Order of two Bloch levels at X in a rectangular lattice with plane group pm

A particle in the infinite continuum has H = −∇² + V, with

V = −C₁ − 1.5 C₂ − 1.5 C₃
C₁ = sin y
C₂ = cos x cos y
C₃ = cos x sin y

The coordinates are the phases bᵢ·r of the cell's reciprocal basis, so ∇² = ∂x² + 2∂y², with energies in units of ħ²b₁²/2m. Reciprocal vectors G = (h, j) have integer entries, and |G|² = h² + 2j².

At Bloch vector k = (1/2, 0), sector A is even under (x, y) → (−x, y). Sector B is odd under (−x, y). Bound their lowest levels, E_A and E_B, and Δ = E_B − E_A.

Bounds are rounded outwards (lower ones down, upper ones up). Percentages, and bounds on Δ for this V, come from the printed numbers.

Term by term V ≥ −(1×1 + 1.5×1 + 1.5×1) = −4, and subdividing the cell proves V ≥ v = −2.92.

Sector A has symmetrized waves of kinetic energy 0.25, 2.25, 2.25, …, of which ten are needed.

function | kinetic energy t | mean square
f₁ = cos(x/2) | 0.25 | 1/2
f₂ = cos(3x/2) | 2.25 | 1/2
f₃ = cos(x/2) cos y | 2.25 | 1/4
f₄ = cos(x/2) sin y | 2.25 | 1/4
f₅ = cos(3x/2) cos y | 4.25 | 1/4
f₆ = cos(3x/2) sin y | 4.25 | 1/4
f₇ = cos(x/2) cos 2y | 8.25 | 1/4
f₈ = cos(x/2) sin 2y | 8.25 | 1/4
f₉ = cos(3x/2) cos 2y | 10.25 | 1/4
f₁₀ = cos(3x/2) sin 2y | 10.25 | 1/4

C₁f₁ = f₄
C₂f₁ = (1/2) f₃ + (1/2) f₅
C₃f₁ = (1/2) f₄ + (1/2) f₆
Vf₁ = −0.75 f₃ − 1.75 f₄ − 0.75 f₅ − 0.75 f₆
C₁f₄ = (1/2) f₁ − (1/2) f₇
C₂f₄ = (1/4) f₈ + (1/4) f₁₀
C₃f₄ = (1/4) f₁ + (1/4) f₂ − (1/4) f₇ − (1/4) f₉
Vf₄ = −0.875 f₁ − 0.375 f₂ + 0.875 f₇ − 0.375 f₈ + 0.375 f₉ − 0.375 f₁₀

So f₁ has energy θ = 0.25, and squared couplings (after normalization) w₃ = 0.75²/2 = 0.28125, w₄ = 1.75²/2 = 1.53125, w₅ = 0.75²/2 = 0.28125 and w₆ = 0.75²/2 = 0.28125. Orthogonal to f₁ and f₄, H ≥ t + v ≥ 2.25 − 2.92 = −0.67. So E = −1.15 is a lower bound if the Schur complement of H − E on f₁ and f₄ is nonnegative. Each other function lowers that by at most the product of its couplings over t + v − E, which leaves 1/2 × [[a, b], [b, c]], with
a = 1.4 − 0.28125/0.48 − 0.5625/2.48 ≥ 0.587
c = 1.7 − 0.140625/0.48 − 0.453125/6.48 − 0.140625/8.48 ≥ 1.32
b = −0.875
As a > 0 and ac ≥ b², E_A ≥ −1.15. From above, f₁ + u f₄ has energy (0.25 − 1.75 u + 1.125 u²)/(1 + 0.5 u²), and u = 0.68 gives E_A ≤ −0.34.

Sector B starts at t = 0.25, 2.25, 2.25, …, of which ten are needed.

function | t | mean square
g₁ = sin(x/2) | 0.25 | 1/2
g₂ = sin(3x/2) | 2.25 | 1/2
g₃ = sin(x/2) sin y | 2.25 | 1/4
g₄ = sin(x/2) cos y | 2.25 | 1/4
g₅ = sin(3x/2) sin y | 4.25 | 1/4
g₆ = sin(3x/2) cos y | 4.25 | 1/4
g₇ = sin(x/2) sin 2y | 8.25 | 1/4
g₈ = sin(x/2) cos 2y | 8.25 | 1/4
g₉ = sin(3x/2) sin 2y | 10.25 | 1/4
g₁₀ = sin(3x/2) cos 2y | 10.25 | 1/4

C₁g₁ = g₃
C₂g₁ = −(1/2) g₄ + (1/2) g₆
C₃g₁ = −(1/2) g₃ + (1/2) g₅
Vg₁ = −0.25 g₃ + 0.75 g₄ − 0.75 g₅ − 0.75 g₆
C₁g₄ = (1/2) g₇
C₂g₄ = −(1/4) g₁ + (1/4) g₂ − (1/4) g₈ + (1/4) g₁₀
C₃g₄ = −(1/4) g₇ + (1/4) g₉
Vg₄ = 0.375 g₁ − 0.375 g₂ − 0.125 g₇ + 0.375 g₈ − 0.375 g₉ − 0.375 g₁₀

Here θ = 0.25, and w₃ = 0.25²/2 = 0.03125, w₄ = 0.75²/2 = 0.28125, w₅ = 0.75²/2 = 0.28125 and w₆ = 0.75²/2 = 0.28125. Keeping g₁ and g₄, with E = −0.79 below 2.25 − 2.92:
a = 1.04 − 0.03125/0.12 − 0.5625/2.12 ≥ 0.514
c = 1.52 − 0.140625/0.12 − 0.078125/6.12 − 0.140625/8.12 ≥ 0.318
b = 0.375
As a > 0 and ac ≥ b², E_B ≥ −0.79. From above, g₁ + u g₄ has energy (0.25 + 0.75 u + 1.125 u²)/(1 + 0.5 u²), and u = −0.35 gives E_B ≤ 0.12.

So far −0.45 ≤ Δ ≤ 1.27, which leaves the order open. Now let P project on a sector's n functions of least kinetic energy, listed above or not. Ritz's upper bound ignores the rest. Schur's lower bound keeps the couplings to them, but lowers V to −2.92 among them. Aronszajn's lowers W = V + 2.92 ≥ 0 to WP(PWP)⁻¹PW, and also bounds the second level, which Temple's inequality needs.

sector | n | Ritz (upper) | Schur | Aronszajn | Temple | (upper − best lower)/splitting | time
A | 1 | 0.25 | −1.70 | −1.28 | no bound | 259% | 3 ms
A | 4 | −0.46 | −0.77 | −0.72 | −0.96 | 44% | 3 ms
A | 11 | −0.606 | −0.621 | −0.620 | −0.659 | 2.4% | 3 ms
A | 25 | −0.617164 | −0.617183 | −0.617182 | −0.617346 | 0.0030% | 4 ms
A | 57 | −0.61718038 | −0.61718039 | −0.61718039 | −0.61718040 | 1.7×10⁻⁶% | 8 ms
B | 1 | 0.25 | −0.99 | −0.88 | no bound | 191% | 3 ms
B | 4 | 0.11 | −0.25 | −0.20 | −0.51 | 52% | 3 ms
B | 11 | −0.0229 | −0.0279 | −0.0277 | −0.0517 | 0.81% | 3 ms
B | 25 | −0.0265178 | −0.0265250 | −0.0265248 | −0.0266309 | 0.0012% | 4 ms

Hence 0.59065558 ≤ Δ ≤ 0.59066259, and A is lower. Among all the levels at this k (uncertified), E_A is band 1 and E_B is band 2.

First-order perturbation theory gives Δ = 0, missing the splitting. Second order gives 0.25 − 1.8125/2 − 0.5625/4 ≈ −0.79688 for A, which is provably too low, by about 30% of |Δ|. For B it gives 0.25 − 0.3125/2 − 0.5625/4 ≈ −0.04688, which is provably too low, by about 3.4% of |Δ|.

By Hellmann–Feynman, ⟨C⟩ is a level's slope in that term's amplitude. Every term has mean 0 in f₁ and g₁. The means in the converged states are uncertified, and the last column is proved.

term | mean in state A | in state B | Δ without the term
C₁ | 0.56 | 0.11 | [−0.000001, 0.000001]
C₂ | 0.22 | 0.24 | [0.606, 0.607]
C₃ | 0.40 | 0.04 | [−0.000001, 0.000001]